Model of an ion on its second red and first blue sidebands with a Stark term and a Kerr term: bounds on ⟨a†a⟩

A doublet (σz = ±1, σ₊ = σ₋† = |↑⟩⟨↓|) couples to an untruncated oscillator a. In units of a's quantum,
H = a†a + 0.1σz + 0.5σz a†a + 0.5a†²a² + 0.1(a²σ₊ + a†²σ₋) + (a†σ₊ + aσ₋).
Enclose ⟨a†a⟩ in the lowest of the states that H connects to |0,↓⟩ (no quanta).

Bounds are rounded outwards (lower ones down, upper ones up), and pivots are rounded down. Widths come from the printed numbers.

a²σ₊ annihilates |0,↓⟩, and a†σ₊ and a†²σ₋ alternately generate |0,↓⟩, |1,↑⟩, |3,↓⟩, |4,↑⟩, |6,↓⟩, …. In this chain d(n) = ⟨n|H|n⟩ and β(n) = ⟨n−1|H|n⟩², counting sites from 0.
|3j,↓⟩: d(2j) = 3j − 0.1 − 0.5(3j) + 0.5(3j)(3j−1) = 4.5j² − 0.1, β(2j) = 0.01(3j)(3j−1).
|3j+1,↑⟩: d(2j+1) = (3j+1) + 0.1 + 0.5(3j+1) + 0.5(3j+1)(3j) = 4.5j² + 6j + 1.6, β(2j+1) = 3j+1.
Thus d = −0.1, 1.6, 4.4, 12.1, 17.9, 31.6, 40.4, 60.1, … and β = 0, 1, 0.06, 4, 0.3, 7, 0.72, 10, ….

The lowest state is a trial state for H + εa†a, whose lowest level therefore obeys E(ε) ≤ E(0) + ε⟨a†a⟩. So E(0) is needed from above, and E(±ε) from below. The state ψ = (200, −93, 5, −1) has Σψ² = 48675 and Σdψ² = −4000 + 13838.4 + 110 + 12.1 = 9960.5, and the links subtract 2(18600√1 + 465√0.06 + 5√4) ≥ 37447.8, so ⟨H⟩ ≤ (9960.5 − 37447.8)/48675 ≤ −0.5647. Its own value of a†a, (8649 + 75 + 4)/48675 ≈ 0.179, is no bound.

For ε = 0.05, d(2j) = 4.5j² + 0.15j − 0.1 and d(2j+1) = 4.5j² + 6.15j + 1.65. For any weight q > 0, a link can lower the energy by at most qψ(n)² + (β/q)ψ(n−1)², by a completed square. So H ≥ diag R, with R(n) = d(n) − q(n) − β(n+1)/q(n+1) and q(0) = 0. The weights q(2j) = 1.25(3j) and q(2j+1) = 2.5(3j+1) give
R(2j) = 4.5j² + 0.15j − 0.1 − 1.25(3j) − 0.4 = 4.5j² − 3.6j − 0.5,
R(2j+1) = 4.5j² + 6.15j + 1.65 − 2.5(3j+1) − 0.008(3j+2) = 4.5j² − 1.374j − 0.866.
Beyond site 3, R(n) ≥ R(4) = 10.3 ≥ x = −0.5561, so there the pivots of H − x, eliminated inwards by p(n) = d(n) − x − β(n+1)/p(n+1), are at least q(n). From q(4) = 7.5, rounding down:
p(3): 12.8561 − 0.3/7.5 → 12.8161
p(2): 5.1061 − 4/12.8161 → 4.7939
p(1): 2.2061 − 0.06/4.7939 → 2.1935
p(0): 0.4561 − 1/2.1935 → 0.0002
All are positive, so E(0.05) ≥ −0.5561.

For ε = −0.05, d(2j) = 4.5j² − 0.15j − 0.1 and d(2j+1) = 4.5j² + 5.85j + 1.55. The same q gives R(2j) = 4.5j² − 3.9j − 0.5 and R(2j+1) = 4.5j² − 1.674j − 0.966. Beyond site 3, R(n) ≥ R(4) = 9.7 ≥ x = −0.574, and from q(4) = 7.5:
p(3): 12.474 − 0.3/7.5 → 12.434
p(2): 4.824 − 4/12.434 → 4.5023
p(1): 2.124 − 0.06/4.5023 → 2.1106
p(0): 0.474 − 1/2.1106 → 0.0002
So E(−0.05) ≥ −0.574.

Hence ⟨a†a⟩ ≥ (−0.5561 + 0.5647)/0.05 = 0.172 and ⟨a†a⟩ ≤ (−0.5647 + 0.574)/0.05 = 0.186. With more digits in the energies, and ⟨a†a⟩ ≈ 0.179 as the scale:
last site kept | ε | lower | upper | width/⟨a†a⟩
1 | ±0.1 | 0.144 | 0.213 | 0.39
1 | ±0.01 | −0.11 | 0.47 | 3.2
1 | ±0.001 | −2.66 | 3.02 | 32
3 | ±0.1 | 0.173 | 0.185 | 0.067
3 | ±0.01 | 0.1784 | 0.1797 | 0.0073
3 | ±0.001 | 0.1784 | 0.1797 | 0.0073
5 | ±0.1 | 0.173 | 0.185 | 0.067
5 | ±0.01 | 0.1784 | 0.1797 | 0.0073
5 | ±0.001 | 0.17899 | 0.17911 | 6.7e-4

The curvature −E″(0) ≈ 0.12 adds about 0.12|ε| to the width at small ε, while errors in the energies are divided by |ε|. From the row with last site 5 and ε = ±0.001, 0.17899 ≤ ⟨a†a⟩ ≤ 0.17911.